Free energy of the two-species Widom–Rowlinson gas on a two-dimensional net with coordination 5, 6 and 8

The infinite net has sites A, B, C and D in each cell (x,y). The bonds are A–A(0,1), A–B, A–B(−1,0), A–C, A–D(−1,−1), B–B(0,1), B–C, B–C(0,−1), B–D, B–D(0,−1), C–D, C–D(−1,0) and their translates, where a bare letter means cell 0. Each site is empty (0, with n = 0) or holds a particle a or b (n = 1). cᵢⱼ is 1 for two particles of different species and otherwise 0. The Boltzmann weight has a factor (1 − cᵢⱼ) for each bond and (1/4)^nᵢ for each site. Z sums these weights on a box of N sites with free boundaries. Bound p = lim (ln Z)/N, which is −βf per site.

Bounds are rounded outwards (lower ones down, upper ones up). Gaps and percentages come from the printed numbers.

Give the states 0, a, b independent probabilities (4/5, 1/5, 0) on every site, which breaks no exclusion. By Gibbs–Bogoliubov, p is at least any state's entropy plus its mean log weight, here 0.5004 + (1/5) ln(1/4), so p ≥ 0.2231.

Order the sites by y, then x, then letter, and write the weight as a product of one factor W per site, which depends on that site and on a few earlier ones, its shield. Summing over the last site turns its W into a number R(shield), and so on backwards, so each site multiplies Z by between min R and max R. Moving a positive factor from some sites in one W to their translates in another leaves p unchanged, and can make R more even. Each site is numbered 0, and its shield 1, 2, … is the first k of its list, but always includes those before the semicolon, with which it interacts.
A: B(−1,0), A(0,−1), D(−1,−1); D(−1,0), D(0,−1), B(0,−1), C(0,−1), A(1,−1)
B: A, D(0,−1), C(0,−1), B(0,−1); D(−1,0), A(1,−1), D(1,−1), B(1,−1)
C: B, A, D(−1,0); A(1,−1), D(0,−1), D(1,−1), B(1,−1), C(1,−1)
D: C, B; A(1,−1), D(0,−1), D(1,−1), B(1,−1), C(1,−1), D(−1,0)
Shield states are listed up to permuting the species. States that break an exclusion within the shield cannot occur, and are left out.

With nothing moved, only the sites that interact with site 0 matter.
A: With the exclusion already obeyed on 1–3, W = (1 − c₀₁)(1 − c₀₂)(1 − c₀₃) · (1/4)^n₀, so R(000) = 1 + 2×1/4 = 3/2, R(0ab) = R(ab0) = R(aba) = 1, and otherwise R = 5/4.
B: With the exclusion already obeyed on 2–3, 2–4 and 3–4, W = (1 − c₀₁)(1 − c₀₂)(1 − c₀₃)(1 − c₀₄) · (1/4)^n₀, so R(0000) = 1 + 2×1/4 = 3/2, R(a00b) = R(a0b0) = R(a0bb) = R(ab00) = R(ab0b) = R(abb0) = R(abbb) = 1, and otherwise R = 5/4.
C: With the exclusion already obeyed on 1–2, W = (1 − c₀₁)(1 − c₀₂)(1 − c₀₃) · (1/4)^n₀, so R(000) = 1 + 2×1/4 = 3/2, R(0ab) = R(a0b) = R(aab) = 1, and otherwise R = 5/4.
D: With the exclusion already obeyed on 1–2, W = (1 − c₀₁)(1 − c₀₂) · (1/4)^n₀, so R(00) = 1 + 2×1/4 = 3/2, R(0a) = R(a0) = R(aa) = 1 + 1/4 = 5/4.
Hence 1 × 1 × 1 × 5/4 ≤ e^(4p) ≤ 3/2 × 3/2 × 3/2 × 3/2, and 0.055 ≤ p ≤ 0.406.

At k = 2, move factors from 2 of A to 0 of A; 1 of B to 0 of A; 2 of C to 0 of A; 1 of C to 0 of B; 2 of D to 0 of B; 1 of D to 0 of C; 1,2 of C to 0,1 of B and 1,2 of D to 0,1 of C.
A: With the exclusion already obeyed on 1–3, W = (1 − c₀₁)(1 − c₀₂)(1 − c₀₃) · (1/4)^n₀ · (6/7)^(n₀ − n₂) · (5/6)^(2n₀), so R(000) = 1 + 2×25/168 = 109/84, R(00a) = R(a00) = R(a0a) = 1 + 25/168 = 193/168, R(0ab) = R(ab0) = R(aba) = 7/6, and otherwise R = 193/144.
B: With the exclusion already obeyed on 2–3, 2–4 and 3–4, W = (1 − c₀₁)(1 − c₀₂)(1 − c₀₃)(1 − c₀₄) · (1/4)^n₀ · (6/5)^(−2n₀ + n₀n₁ + n₁), so R(0000) = 1 + 2×25/144 = 97/72, R(000a) = R(00a0) = R(00aa) = R(0a00) = R(0a0a) = R(0aa0) = R(0aaa) = 1 + 25/144 = 169/144, R(a00b) = R(a0b0) = R(a0bb) = R(ab00) = R(ab0b) = R(abb0) = R(abbb) = 6/5, and otherwise R = 29/20.
C: With the exclusion already obeyed on 1–2, W = (1 − c₀₁)(1 − c₀₂)(1 − c₀₃) · (1/4)^n₀ · (6/5)^(−n₀ + n₀n₁ + n₁ − n₁n₂ + n₂), so R(000) = 1 + 2×5/24 = 17/12, R(00a) = 1 + 5/24 = 29/24, R(0a0) = R(0aa) = 6/5 + 1/4 = 29/20, R(0ab) = R(a0b) = R(aab) = 6/5, and otherwise R = 3/2.
D: With the exclusion already obeyed on 1–2, W = (1 − c₀₁)(1 − c₀₂) · (1/4)^n₀ · (6/5)^(n₁ − n₁n₂ + n₂), and R = 1 + 2×1/4 = 3/2 always.
Hence 193/168 × 169/144 × 6/5 × 3/2 ≤ e^(4p) ≤ 193/144 × 29/20 × 3/2 × 3/2, and 0.221 ≤ p ≤ 0.369.

Next, arbitrary moved factors are optimized for each side separately, the lower one by a local search. The upper bound is then the Markov entropy decomposition, which replaces the entropy per site by that of a site given its shield. Gaps are relative to Δ ≈ 0.299, the midpoint of the best bounds.
k | shield states | p ≥ | p ≤ | gap/Δ | time
2 | 49 | 0.288 | 0.320 | 11% | 0.3 s
3 | 56 | 0.288 | 0.320 | 11% | 0.3 s
4 | 107 | 0.290 | 0.317 | 9.0% | 0.4 s
5 | 299 | 0.294 | 0.311 | 5.7% | 0.9 s
6 | 687 | 0.2954 | 0.3053 | 3.3% | 3 s
7 | 1,416 | 0.2974 | 0.3011 | 1.2% | 11 s
8 | 2,877 | 0.2978 | 0.3008 | 1.0% | 52 s

The Bethe approximation, 0.2970, lies 0.27% of Δ below the best lower bound. At k = 5, the upper bound is 0.406 with nothing moved, 0.355 with one-site factors, 0.312 with pairs and 0.311 with triples, as with all factors.

The local distribution that attains the k = 8 upper bound has, uncertified, ⟨nᵢ⟩ = 0.210, against 0.200 in the product state. With the weight (1/4)^(nᵢ) changed to w^(nᵢ), the bounds on p are these.
w | product state ≥ | k = 5 ≥ | k = 5 ≤
1/10 | 0.095 | 0.1504 | 0.1553
1/6 | 0.154 | 0.2214 | 0.2313
1/5 | 0.182 | 0.252 | 0.265
1/4 | 0.223 | 0.294 | 0.311
1/3 | 0.287 | 0.355 | 0.380
2/5 | 0.336 | 0.398 | 0.429
3/5 | 0.470 | 0.507 | 0.556